Ground-state bootstrap of two capacitively coupled Josephson junctions

Superconducting islands 1 and 2 and the ground, 0, are joined by the junctions 1–2 and 2–0. A junction of the default area, 1, has capacitance C and Josephson energy 10, in units of e²/2C. A further capacitance 2C joins each of 1–0 and 2–0. H = 4nᵀc⁻¹n + V, where c is the capacitance matrix in units of C, nⱼ = −i ∂/∂φⱼ counts Cooper pairs, with no cut-off, and
  V = −10 cos φ₂ − 10 cos(φ₁ − φ₂).
Bound the ground energy E₀ on both sides.

Bounds, including derived ones, are rounded outwards (lower ones down, upper ones up). Gaps and growth factors come from the printed numbers.

Here c = [3, −1; −1, 4], so the charging energy is (16n₁² + 8n₁n₂ + 12n₂²)/11. The ground state is invariant under (φ₁, φ₂) → (−φ₁, −φ₂). For an angle θ, write i[H, θ] = 2κm with [θ, m] = i, and V′ = i[m, V]. The stationarity of m sin tθ is the recursion 2κt⟨m cos tθ m⟩ = ⟨V′ sin tθ⟩ − ½κt³⟨cos tθ⟩. For instance, at t = 1:
  θ = φ₁ − φ₂: κ = 20/11, m = 0.6n₁ − 0.4n₂, V′ = −4 sin φ₂ + 10 sin(φ₁ − φ₂)
    ⟨m cos θ m⟩ = 1.375 + 0.55⟨cos φ₁⟩ − 0.25⟨cos(φ₁ − φ₂)⟩ − 0.55⟨cos(φ₁ − 2φ₂)⟩ − 1.375⟨cos(2φ₁ − 2φ₂)⟩
  θ = φ₂: κ = 12/11, m = (n₁ + 3n₂)/3, V′ = (30 sin φ₂ − 20 sin(φ₁ − φ₂))/3
    ⟨m cos θ m⟩ = (165 + 110⟨cos φ₁⟩ − 18⟨cos φ₂⟩ − 165⟨cos 2φ₂⟩ − 110⟨cos(φ₁ − 2φ₂)⟩)/72

For a real periodic F, H is the local energy ε = (H exp F)/exp F plus a positive form in the operators ∂ⱼ − ∂ⱼF. Take
  F = 1.6 cos φ₂ + 1.3 cos(φ₁ − φ₂)
  ∂₁F = −1.3 sin(φ₁ − φ₂)
  ∂₂F = −1.6 sin φ₂ + 1.3 sin(φ₁ − φ₂)
  ε = (−1613 − 832 cos φ₁ − 4540 cos φ₂ − 4200 cos(φ₁ − φ₂) + 768 cos 2φ₂ + 832 cos(φ₁ − 2φ₂) + 845 cos(2φ₁ − 2φ₂))/550
A sum of squares proves ε ≥ −16.01, so E₀ ≥ −16.01. With more harmonics,
  F = 0.5 cos φ₁ + 2.32 cos φ₂ + 1.57 cos(φ₁ − φ₂) − 0.12 cos 2φ₂ − 0.02 cos(φ₁ − 2φ₂) − 0.08 cos(2φ₁ − 2φ₂)
  ε = (−297773 − 106624 cos φ₁ − 420096 cos φ₂ + 8464 cos 2φ₁ + 38272 cos(φ₁ + φ₂) − 386440 cos(φ₁ − φ₂) + 133072 cos 2φ₂ + 61948 cos(2φ₁ − φ₂) − 2400 cos(φ₁ + 2φ₂) + 148096 cos(φ₁ − 2φ₂) − 33408 cos 3φ₂ + 90845 cos(2φ₁ − 2φ₂) − 19712 cos(φ₁ − 3φ₂) + 1728 cos 4φ₂ − 4800 cos(3φ₁ − 2φ₂) − 19244 cos(2φ₁ − 3φ₂) + 480 cos(φ₁ − 4φ₂) − 25120 cos(3φ₁ − 3φ₂) + 1584 cos(2φ₁ − 4φ₂) + 448 cos(3φ₁ − 4φ₂) + 1280 cos(4φ₁ − 4φ₂))/55000
Now ε ≥ −15.23, so E₀ ≥ −15.23.

At level L, an operator O combines products of up to L of V's exponentials, and of up to L − 1 with one nⱼ. Every state has ⟨O†O⟩ ≥ 0, and the ground state is stationary and has ⟨O†[H, O]⟩ ≥ 0 too. The least and greatest ⟨H⟩ that they allow bound E₀, by exactly checked semidefinite duals. The gap is from the lower bound to the best trial energy, relative to the zero-point energy, E₀ − min V ≈ 4.98.

L | operators | lower, from ⟨O†O⟩ alone | lower | upper | gap | seconds
1 | 7 | −15.34 | −15.30 | none | 0.057 | 0.07
2 | 23 | −15.0272 | −15.0199 | −14.20 | 4.8×10⁻⁴ | 0.2
3 | 51 | −15.01847 | −15.017599 | −14.999 | 1.7×10⁻⁵ | 1

Trial states give E₀ ≤ −14.28 (a product state) and E₀ ≤ −15.017515 (all |nⱼ| ≤ 15). With constraints left out at level 2:

restriction | lower | distance from the best trial energy grows by
only multiples of one term's angle | −15.0204 | ×1.2
⟨O†[H, O]⟩ ≥ 0 only at level 1, stationarity kept | −15.0268 | ×3.9
no product of two exponentials | −15.036 | ×7.8
no new operator uses φ₁ − φ₂ | −15.18 | ×68
no new operator uses φ₂ | −15.113 | ×40

The constraints bound other means too. The last two columns are uncertified.

mean of | certified at level 2, with ⟨H⟩ ≤ the trial energy | an optimum of ⟨O†O⟩ ≥ 0 at level 1 | product state
cos(φ₁ − φ₂) | [0.85289, 0.85369] | 0.85 | 0.79
cos φ₂ | [0.88812, 0.88861] | 0.89 | 0.91
n₁² | [0.8493, 0.8553] | 0.73 | 0.82
n₁n₂ | [−0.5809, −0.5778] | −0.49 | 0 within 10⁻⁴
n₂² | [1.4489, 1.4521] | 1.27 | 1.39

O = −sin φ₂ − 0.6 sin(φ₁ − φ₂) has zero mean, ⟨O[H, O]⟩ ≤ 0.725 and ⟨O²⟩ ≥ 0.203, so E₁ − E₀ ≤ 3.572 (diagonalization gives 3.349). The harmonic approximation min V + ½Σω, with min V ≈ −20 and ω ≈ 3.58, 6.73, gives −14.845, which is provably too high.